Lattice gas on the layered tetragonal lattice, with a hard core, V₂, V₃ and V₄

The infinite layered tetragonal lattice consists of the integer points (x, y, z), with metric R² = 2x² + 2y² + 3z². Each site has an occupation n = 0 or 1, and H = Σ V nᵢnⱼ, counting each pair once, with couplings labelled by symmetry class. No two particles may form a pair of class 1.

class | R² | example | pairs per site
1 | 2 | (0,0,0) to (1,0,0) | 2
2 | 3 | (0,0,0) to (0,0,1) | 1
3 | 4 | (0,0,0) to (1,1,0) | 2
4 | 5 | (0,0,0) to (1,0,1) | 4

Bound the least energy per site E₀ at each density θ from 0 to close packing, for (V₂, V₃, V₄) = (−5, 4, 4), (20, −2, 7), (10, 6, −3) and (10, 7, 5).

With spatial averages θ = ⟨n⟩ and P = ⟨nᵢnⱼ⟩, the energy per site is E = V₂P₂ + 2V₃P₃ + 4V₄P₄. An inequality that holds in every state of a small cluster can be averaged over all the cluster's symmetry images. That makes it a linear constraint on these moments in any configuration, periodic or not. Below, a, b, c, … are the values on a cluster's sites, in order, and brackets give the classes of their pairs. Coexisting domains of two structures attain the chord between their points (θ, E). Kanamori's method proves a chord to be E₀ by writing E minus the chord as a sum of nonnegative terms.

For (−5, 4, 4), E = −5P₂ + 8P₃ + 16P₄. A search of periodic cells suggests these structures, with moments (θ, P₂, P₃, P₄):
I: the empty lattice; (0, 0, 0, 0); E = 0
II: particles only at (0,0,0), with periods (0,0,1), (2,0,0), (0,2,0) (4-site cell, space group P4/mmm); (1/4, 1/4, 0, 0); E = −5/4
III: particles only where x + y ≡ 0 mod 2 (2-site cell, space group P4/mmm); (1/2, 1/2, 1/2, 0); E = 3/2

On the pair a (0,0,0), b (0,0,1) [in class 2], L₁ = ⟨b(1−a)⟩ = θ − P₂ ≥ 0.
Chord I–II is exact, as E + 5θ = 5L₁ + 8P₃ + 16P₄ ≥ 0.
On the square a (0,0,0), b (1,0,0), c (0,1,0), d (1,1,0) [ab, ac, bd, cd excluded; ad, bc in class 3], the integer N = a+b+c+d has ⟨N⟩ = 4θ and ⟨N²⟩ = 4θ + 4P₃, so (N−1)(N−2) ≥ 0 gives L₂ = 1 − 4θ + 2P₃ ≥ 0.
Chord II–III is exact, as E − (11θ − 4) = 5L₁ + 4L₂ + 16P₄ ≥ 0.
On (0,0,0), (1,1,0) [in class 3], L₃ = ⟨a(1−b)⟩ = θ − P₃ ≥ 0.
Also 1/2 − θ = (1/2)L₂ + L₃, so III is close-packed.

So at chemical potential μ the ground state has θ = 1/4 for −5 < μ < 11. A linear program at fixed θ also bounds E₀, starting from the range that the one-site moment leaves each term alone (Fréchet's inequalities). The table gives its bound at the θ of II and III as larger clusters are admitted, and the worst gap there, relative to |E| = 3/2 of III.

θ | 1/4 | 1/2 | gap
each term alone (Fréchet) | −5/4 | −5/2 | 267%
plus L on ≤ 4 sites | −5/4 | 3/2 | 0

For (20, −2, 7), E = 20P₂ − 4P₃ + 28P₄. The candidates are:
I: θ = 0, E = 0
IV: particles only where 2x + 2y + z ≡ 0 mod 4 (4-site cell, space group I4/mmm); (1/4, 0, 1/4, 0); E = −1
III: θ = 1/2, E = 8

Chord I–IV is exact, as E + 4θ = 4L₃ + 20P₂ + 28P₄ ≥ 0.
On the rectangle a (0,0,0), b (1,0,0), c (0,0,1), d (1,0,1) [ab, cd excluded; ac, bd in 2; ad, bc in 4], N = a+b+c+d has ⟨N⟩ = 4θ and ⟨N²⟩ = 4θ + 4P₂ + 4P₄, so (N−1)(N−2) ≥ 0 gives L₄ = 1 − 4θ + 2P₂ + 2P₄ ≥ 0.
Chord IV–III is exact, as E − (36θ − 10) = 4L₃ + 10L₄ + 8P₄ ≥ 0.
So θ = 1/4 for −4 < μ < 36. At θ = 1/2 the linear program's bound, with Fréchet's inequalities always kept, drops from 8 to −2 without L₄. No other single L matters there.

For (10, 6, −3), E = 10P₂ + 12P₃ − 12P₄. The candidates are:
I: θ = 0, E = 0
V: particles only at (0,0,0), with periods (1,0,1), (1,0,−1), (0,2,0) (4-site cell, space group Cmmm); (1/4, 0, 0, 1/8); E = −3/2
VI: particles only where x + y + z ≡ 0 mod 2 (2-site cell, space group I4/mmm); (1/2, 0, 1/2, 1/2); E = 0

On (1,0,0), (0,1,0), (0,0,1) [ab in 3; ac, bc in 4], (a+b−c)(a+b−c−1) ≥ 0 gives L₅ = θ + P₃ − 2P₄ ≥ 0.
Chord I–V is exact, as E + 6θ = 6L₅ + 10P₂ + 6P₃ ≥ 0.
Chord V–VI is exact, as E − (6θ − 3) = 3L₂ + 6L₅ + 10P₂ ≥ 0.
So θ = 1/4 for −6 < μ < 6. At θ = 1/4 the linear program's bound drops from −3/2 to −3 without L₅. No other single L matters there.

For (10, 7, 5), E = 10P₂ + 14P₃ + 20P₄. The candidates are:
I: θ = 0, E = 0
VII: particles only at (0,0,0), with periods (1,1,1), (1,−1,1), (−1,1,1) (4-site cell, space group I4/mmm); (1/4, 0, 0, 0); E = 0
III: θ = 1/2, E = 12

Chord I–VII is exact, as E = 10P₂ + 14P₃ + 20P₄ ≥ 0.
Chord VII–III is exact, as E − (48θ − 12) = 7L₂ + 5L₄ + 10P₄ ≥ 0.
So θ = 1/4 for 0 < μ < 48. At θ = 1/2 the linear program's bound drops from 12 to 5 without L₂ and 7 without L₄. No other single L matters there.

The searches whose results were kept took 0.01 s, with candidate clusters and inequalities already listed.